Moment bounds for ions of spin 1/2 and 1 joined by a ligand at 100°

The cluster has five orbitals and seven electrons, with model parameters in eV:
- ion A: orbital d₁ at ε = 1; U = 4
- ligand L: orbitals x and y at ε = −6; U = 4, J = 1.2
- ion B: orbitals d₁ and d₂ at ε = −1.4; U = 4, J = 0.8
Each atom has Σ εᵢnᵢ + U Σ nᵢ↑nᵢ↓, plus Kanamori's (U − 5J/2)nᵢnⱼ − 2J Sᵢ·Sⱼ + J(c†ᵢ↑c†ᵢ↓cⱼ↓cⱼ↑ + h.c.) for each pair of its orbitals. The hopping −t Σσ (c†ᵢσ cⱼσ + h.c.) has t = 0.77 for A(d₁)–L(x); t = −0.77 for B(d₁)–L(x); t = 0.64 for A(d₁)–L(y) and B(d₁)–L(y); t = 0.1 for A(d₁)–B(d₁).

E(S) is this finite model's lowest energy with total spin S, measured from −12.2 eV, the rounded minimum without hopping. Do high-degree operators on single atoms or bilinears between atoms give the better lower bound?

Bounds are rounded outwards (lower ones down, upper ones up). Gaps and percentages come from the printed numbers, and those marked ≤ are rounded up.

Writing n(s) for n electrons with spin s, the interacting atoms have these lowest energies at and near their fillings:
- A: 0(0) at 0; 1(1/2) at 1; 2(0) at 6
- L: 2(0) at −9.2; 2(1) at −11.6; 3(1/2) at −12; 4(0) at −12
- B: 1(1/2) at −1.4; 2(0) at 0.4; 2(1) at −1.2; 3(1/2) at 3.8

Without hopping, a lowest state has 1(1/2) on A, 4(0) on L and 2(1) on B, at 1 − 12 − 1.2. With it, numerical eigenvectors give E(1/2) ≤ −0.39714 and E(3/2) ≤ −0.38413. For certified lower bounds we minimize ⟨H⟩ over symmetric moments that make ⟨X†Y⟩ positive semidefinite for X and Y in one list for the whole cluster, in a state annihilated by Σnᵢ − 7, by the total Sᶻ − S and S⁺, and by operators that lead to an impossible sector. The list always has 1, c, c† and the bilinears within each atom.

One route adds the bilinears between atoms, which gives the D, Q and G conditions. The other makes each interacting atom's density matrix positive, and adds the spin-½ parts of its cubic operators c†cc and quintic ones c†c†ccc, with adjoints, in which just one orbital, a hopping one, appears an odd number of times. For example, with L's orbitals numbered in order, the commutator of c₁↑ with that atom's energy is −6c₁↑ + 4n₁↓c₁↑ + 0.4n₂↑c₁↑ + 1.6n₂↓c₁↑ − 1.2S⁻₂c₁↓ + 1.2c†₁↓c₂↓c₂↑. Spin dressing adds Sᶻc↑ + S⁻c↓, with an ion's spin and another atom's hopping electron.

constraints | moments for each S | seconds | E(1/2) ≥ | E(3/2) ≥ | gap/|E(1/2)|
atomic density matrices | 127, 127 | 0.2 | −0.600 | −0.38462 | 51%
those + cubic | 277, 277 | 0.9 | −0.4095 | −0.38415 | 3.1%
those + cubic + quintic | 549, 549 | 2.3 | −0.4091 | −0.38414 | 3.0%
DQG | 273, 273 | 0.5 | −0.39715 | −0.38414 | ≤0.01%
DQG + atomic density matrices | 285, 285 | 0.7 | −0.39715 | −0.38414 | ≤0.01%
both routes | 645, 645 | 3.6 | −0.39715 | −0.38414 | ≤0.01%
both + spin dressing | 847, 847 | 6.5 | −0.39715 | −0.38414 | ≤0.01%

For the doublet, which hopping takes down to −0.397 eV, DQG ends within 0.01 meV, while the atomic route leaves 11.96 meV. The trial states put the quartet 13.01 meV above the doublet, and the table proves at least 13 meV. These are some uncertified optimal moments for S = 1/2, each rounded on its own, where a hop is Σσ (c†c + h.c.).

mean of | first row | with cubic | DQG | last row | trial state, symmetrized
electrons in A(d₁) | 1.000 | 1.026 | 1.035 | 1.035 | 1.035
electrons in L(x) | 1.920 | 1.951 | 1.954 | 1.954 | 1.954
electrons in L(y) | 1.991 | 1.972 | 1.975 | 1.975 | 1.975
electrons in B(d₁) | 1.000 | 1.033 | 1.036 | 1.036 | 1.036
electrons in B(d₂) | 1.089 | 1.018 | 1.000 | 1.000 | 1.000
spin squared on A | 0.750 | 0.728 | 0.721 | 0.721 | 0.721
spin squared on B | 1.880 | 1.931 | 1.952 | 1.952 | 1.952
hop A(d₁)–L(x) | 0.532 | 0.331 | 0.313 | 0.313 | 0.313
hop A(d₁)–L(y) | 0.067 | 0.219 | 0.210 | 0.210 | 0.210
hop A(d₁)–B(d₁) | 1.500 | 0.248 | 0.193 | 0.193 | 0.193
hop L(x)–B(d₁) | −0.529 | −0.326 | −0.313 | −0.313 | −0.313
spin product of A and B | −0.916 | −0.937 | −0.943 | −0.943 | −0.943

Scaling every hopping changes the comparison as follows, leaving out S = 3/2 (within 1 meV throughout).

S | factor | E(S) ≤ | with cubic | gap | DQG | gap
1/2 | 0.25 | −0.025513 | −0.02571 | 0.77% | −0.025514 | ≤0.01%
1/2 | 0.5 | −0.10159 | −0.1031 | 1.5% | −0.10160 | ≤0.01%
1/2 | 2 | −1.46074 | −1.585 | 8.5% | −1.46075 | ≤0.01%
1/2 | 4 | −5.25902 | −5.581 | 6.1% | −5.25907 | ≤0.01%